The third light-hole miniband of a GaAs/AlGaAs superlattice with five layers in 24 nm

At zero in-plane momentum, a light hole's envelope u(z) has H = −(d/dz) p (d/dz) + V, with p = (38.1/m) meV nm² for a relative mass m. These model layers repeat without end:

layer | material | d (nm) | V (meV) | m
1 | Al0.2Ga0.8As | 3 | 100 | 0.11
2 | GaAs | 6 | 0 | 0.09
3 | Al0.2Ga0.8As | 4 | 100 | 0.11
4 | GaAs | 6 | 0 | 0.09
5 | Al0.1Ga0.9As | 5 | 50 | 0.1

Enclose miniband 3 for all Bloch vectors, in meV.

All bounds are rounded outwards (lower ones down, upper ones up). Widths, gaps and percentages come from the printed bounds.

A free (Neumann) cut lets u jump, so it can only lower the levels. A hard (Dirichlet) one forces u = 0, and can only raise them. Neither leaves any dependence on the Bloch vector. Cutting all five interfaces leaves boxes with levels V + p(jπ/d)², from j = 0 if free and j = 1 if hard. Here p ≈ 346.36, 423.3, 346.36, 423.3, 381.0 and pπ²/d² ≈ 379.8, 116.1, 213.7, 116.1, 150.4. Rounded outwards, the free levels start 0, 0, 50, 100 and the hard ones 117, 117, 201, 314.

Cutting through the middles of layers 1 and 3 leaves two wells.

between layers | lowest free levels ≥ | lowest hard levels ≤
1 and 3 | 27.5, 107.2 | 48.3, 193.9
3 and 1 | 27.4, 77.9, 129.7 | 34.1, 107.9, 196.4

Sorted, these put miniband 3 in [77.9, 107.9] and miniband 4 above 107.2, which doesn't separate them.

Each level is certified by a count. A layer's solution with end values u and w gives ⟨H − E⟩ = a(u² + w²) − 2buw, where q = √(|E − V|/p), a = pq cot qd and b = pq/sin qd (hyperbolic if E < V). Adding these forms gives an exact Schur complement, a cyclic matrix in which neighbouring interfaces couple by −b (the last by +b if u is antiperiodic). So the levels below E number Σ ⌊qd/π⌋, over layers with E > V, plus that matrix's negative pivots (Wittrick–Williams).

By Floquet theory the bottom of miniband 3 is the third periodic level. At E = 85.4, with p and q unrounded in the later columns:

layer | E − V | q | qd | a | b
1 | −14.6 | 0.2053 | 0.616 | 129.70 | 108.47
2 | 85.4 | 0.4491 | 2.695 | −396.94 | 440.13
3 | −14.6 | 0.2053 | 0.821 | 105.23 | 77.57
4 | 85.4 | 0.4491 | 2.695 | −396.94 | 440.13
5 | 35.4 | 0.3048 | 1.524 | 5.43 | 116.26

From the interface before layer 1, the diagonal is 135.13, −267.24, −291.71, −291.71, −391.51 and the corner entry −116.26. These rounded entries have pivots 135, −354, 255, −315, 0.22, of the same signs as the exact ones, so the count is 0 + 2 = 2 and the bottom is above 85.4.

The top of miniband 3 is the third antiperiodic level. At E = 95.2:

layer | E − V | q | qd | a | b
1 | −4.8 | 0.1177 | 0.353 | 120.22 | 113.09
2 | 95.2 | 0.4742 | 2.845 | −657.61 | 687.57
3 | −4.8 | 0.1177 | 0.471 | 92.90 | 83.47
4 | 95.2 | 0.4742 | 2.845 | −657.61 | 687.57
5 | 45.2 | 0.3444 | 1.722 | −20.02 | 132.75

From the interface before layer 1, the diagonal is 100.20, −537.39, −564.71, −564.71, −677.63 and the corner entry 132.75. These rounded entries have pivots 100, −665, 146, −612, −0.50, of the same signs as the exact ones, so the count is 0 + 3 = 3 and the top is below 95.2.

Bisecting on the same count gives the levels for each choice of cut:

cut at | bottom ≥ | top ≤ | excess over the last row's width | time
every interface | 50 | 201 | 1442% | –
every barrier | 77.9 | 107.9 | 206% | 0.3 s
middle of layer 1 only | 81.0 | 99.4 | 88% | 54 ms on average
middle of layer 2 only | 39.8 | 118.0 | 699% | –
middle of layer 3 only | 84.5 | 96.7 | 25% | –
middle of layer 4 only | 42.2 | 114.4 | 637% | –
middle of layer 5 only | 82.0 | 118.1 | 269% | –
no cut | 85.40 | 95.19 | – | 39 ms

The free cut in layer 1 loses about 4.4 at the bottom. Adding γu² just after it and subtracting γu² just before it changes nothing in the uncut crystal, but makes the bound 84.24 at γ = −37, 85.40 at γ = −74 and 76.40 at γ = −150 meV nm. These γ are chosen from the uncut crystal's edge state, as about half, once and twice its p(du/dz)/u ≈ −73.7 there.

With no cut, the bottom is also at most 85.41 and the top at least 95.18, so the width lies in [9.77, 9.79]. Miniband 2 ends in [39.44, 39.45], so the gap below lies in [45.95, 45.97]. Miniband 4 starts in [118.04, 118.05], so the gap above lies in [22.85, 22.87].